Self-gravitating matter in 3D: 25 fermions with 7, 6, 6 and 6 in four internal states

In the 3D continuum, with ħ = G = m = 1, 25 fermions with 7, 6, 6 and 6 in four internal states have H = Σ pᵢ²/2 − Σ 1/rᵢⱼ, with 300 pairs. Bound the lowest energy E at zero total momentum.

Final and intermediate bounds are rounded outwards (lower ones down, upper ones up). Gaps come from the printed bounds.

1. Pairs. Since Σ pᵢ² = Σ (pᵢ − pⱼ)²/25, H is 2/25 of a sum over pairs of −∇² − 25/(2r), whose lowest even and odd levels are −625/16 and −625/64. Ignoring the Pauli principle, E ≥ −24·(625/16) = −937.5.
The swaps of internal states sum to at least the total content (column − row) of the Young diagram with rows 7, 6, 6, 6, which is 21 + 9 + 3 − 3 = 30. So on average at least 165 pairs are odd in space, and E ≥ −(2/25)(135·(625/16) + 165·(625/64)) = −17625/32 ≥ −550.8.

2. Each particle as a nucleus. Following Lévy-Leblond, H = Σᵢ Σⱼ (pⱼ²/48 − 1/(2rᵢⱼ)) over j ≠ i. For each i the other 24 are independent fermions with levels −3/n², where n = 1, 2, 3, … has 1, 4, 9, … orbitals.
For 25 choices of i they fill the shells as 4, 16, 4, and Σ 1/n² = 4 + 16/4 + 4/9 = 76/9.
So E ≥ −3·(25·(76/9)) = −1900/3 ≥ −633.4.

3. A determinant. Fill the unit oscillator's orbitals, labelled by Cartesian quanta: (0,0,0) (1,0,0) (0,1,0) (0,0,1) (2,0,0) (1,1,0) (0,2,0) for one internal state; (0,0,0) (1,0,0) (0,1,0) (0,0,1) (2,0,0) (1,1,0) for three internal states. The pair distribution follows from the form factors ⟨a|e^(ik·r)|b⟩, quoted without e^(−x/2), where x = k²/2. Each mode contributes the Laguerre polynomial Lₙ(y) on the diagonal, and the squared modulus (m!/n!)y^(n−m)[Lₘ^(n−m)(y)]² between m < n quanta, with y half the square of that component of k.
Averaged over directions, the square of the diagonal form factors' sum is 625 − 500x + 2219x²/15 − 1994x³/105 + 173x⁴/180.
Exchange removes the sum of all squared moduli, 7 + 2.6x² − 8x³/21 + 32x⁴/315 (one internal state) and 6 + 29x²/15 − 19x³/105 + 67x⁴/1260 (each of three internal states).
Halving the rest, Σ⟨e^(ik·rᵢⱼ)⟩ = (300 − 250x + 2093x²/30 − 271x³/30 + 0.35x⁴)e^(−x). By Fourier transformation, xʲe^(−x) adds to ⟨rˢ⟩ the Gaussian's value times (−s/2)(1 − s/2)…(j − 1 − s/2).
In Σ⟨1/rᵢⱼ⟩ the powers of x count as 1, 1/2, 3/4, 15/8, … times √(2/π), which gives (300 − 125 + 52.325 − 271/16 + 147/64)·√(2/π) ≥ 169.69.
No particle can lose a quantum, so the centre of mass is in its ground state, and the relative motion has the oscillator energy 30 + 36 = 66, half of it kinetic.
The best dilation gives E ≤ −169.69²/132 ≤ −218.1. Jensen's inequality with Σ⟨rᵢⱼ²⟩ = 1650 would have given only −300³/(1650·132) ≤ −123.9.

Result: −550.8 ≤ E ≤ −218.1. Relative to the trial state's total binding, 218.1, the gaps are 330% (pairs), 153% (even and odd pairs) and 190% (Lévy-Leblond). As bosons in one Gaussian, the 25 would reach −(300·√(2/π))²/72 ≤ −795.7, so the Pauli principle costs at least 244.9.

Second case. With ħ = G = m = 1, 25 fermions with 5, 4, 4, 4, 4 and 4 in six internal states have H = Σ pᵢ²/2 − Σ 1/rᵢⱼ, with 300 pairs.

1. Pairs. Since Σ pᵢ² = Σ (pᵢ − pⱼ)²/25, H is 2/25 of a sum over pairs of −∇² − 25/(2r), whose lowest even and odd levels are −625/16 and −625/64. Ignoring the Pauli principle, E ≥ −24·(625/16) = −937.5.
The swaps of internal states sum to at least the total content (column − row) of the Young diagram with rows 5, 4, 4, 4, 4, 4, which is 10 + 2 − 2 − 6 − 10 − 14 = −20. So on average at least 140 pairs are odd in space, and E ≥ −(2/25)(160·(625/16) + 140·(625/64)) = −4875/8 ≥ −609.4.

2. Each particle as a nucleus. Following Lévy-Leblond, H = Σᵢ Σⱼ (pⱼ²/48 − 1/(2rᵢⱼ)) over j ≠ i. For each i the other 24 are independent fermions with levels −3/n², where n = 1, 2, 3, … has 1, 4, 9, … orbitals.
For 25 choices of i they fill the shells as 6, 18, and Σ 1/n² = 6 + 18/4 = 21/2.
So E ≥ −3·(25·(21/2)) = −787.5.

3. A determinant. Fill the unit oscillator's orbitals, labelled by Cartesian quanta: (0,0,0) (1,0,0) (0,1,0) (0,0,1) (2,0,0) for one internal state; (0,0,0) (1,0,0) (0,1,0) (0,0,1) for five internal states. The squared form factors between different orbitals average to x/3 for (0,0,0)(1,0,0), (0,0,0)(0,1,0), (0,0,0)(0,0,1); x²/10 for (0,0,0)(2,0,0); x²/15 for (1,0,0)(0,1,0), (1,0,0)(0,0,1), (0,1,0)(0,0,1); 2x/3 − 0.4x² + x³/14 for (1,0,0)(2,0,0); x³/70 for (0,1,0)(2,0,0), (0,0,1)(2,0,0).
Averaged over directions, the square of the diagonal form factors' sum is 625 − 1000x/3 + 49.8x² − 52x³/35 + x⁴/36.
Exchange removes the sum of all squared moduli, 5 + 1.4x² − 3x³/35 + x⁴/36 (one internal state) and 4 + x² (each of five internal states).
Halving the rest, Σ⟨e^(ik·rᵢⱼ)⟩ = (300 − 500x/3 + 21.7x² − 0.7x³)e^(−x).
In Σ⟨1/rᵢⱼ⟩ the powers of x count as 1, 1/2, 3/4, 15/8 times √(2/π), which gives (300 − 250/3 + 16.275 − 21/16)·√(2/π) ≥ 184.81.
No particle can lose a quantum, so the centre of mass is in its ground state, and the relative motion has the oscillator energy 20 + 36 = 56, half of it kinetic.
The best dilation gives E ≤ −184.81²/112 ≤ −304.9. Jensen's inequality with Σ⟨rᵢⱼ²⟩ = 1400 would have given only −300³/(1400·112) ≤ −172.1.

Result: −609.4 ≤ E ≤ −304.9. Relative to the trial state's total binding, 304.9, the gaps are 207% (pairs), 99.9% (even and odd pairs) and 158% (Lévy-Leblond). As bosons in one Gaussian, the 25 would reach −(300·√(2/π))²/72 ≤ −795.7, so the Pauli principle costs at least 186.3.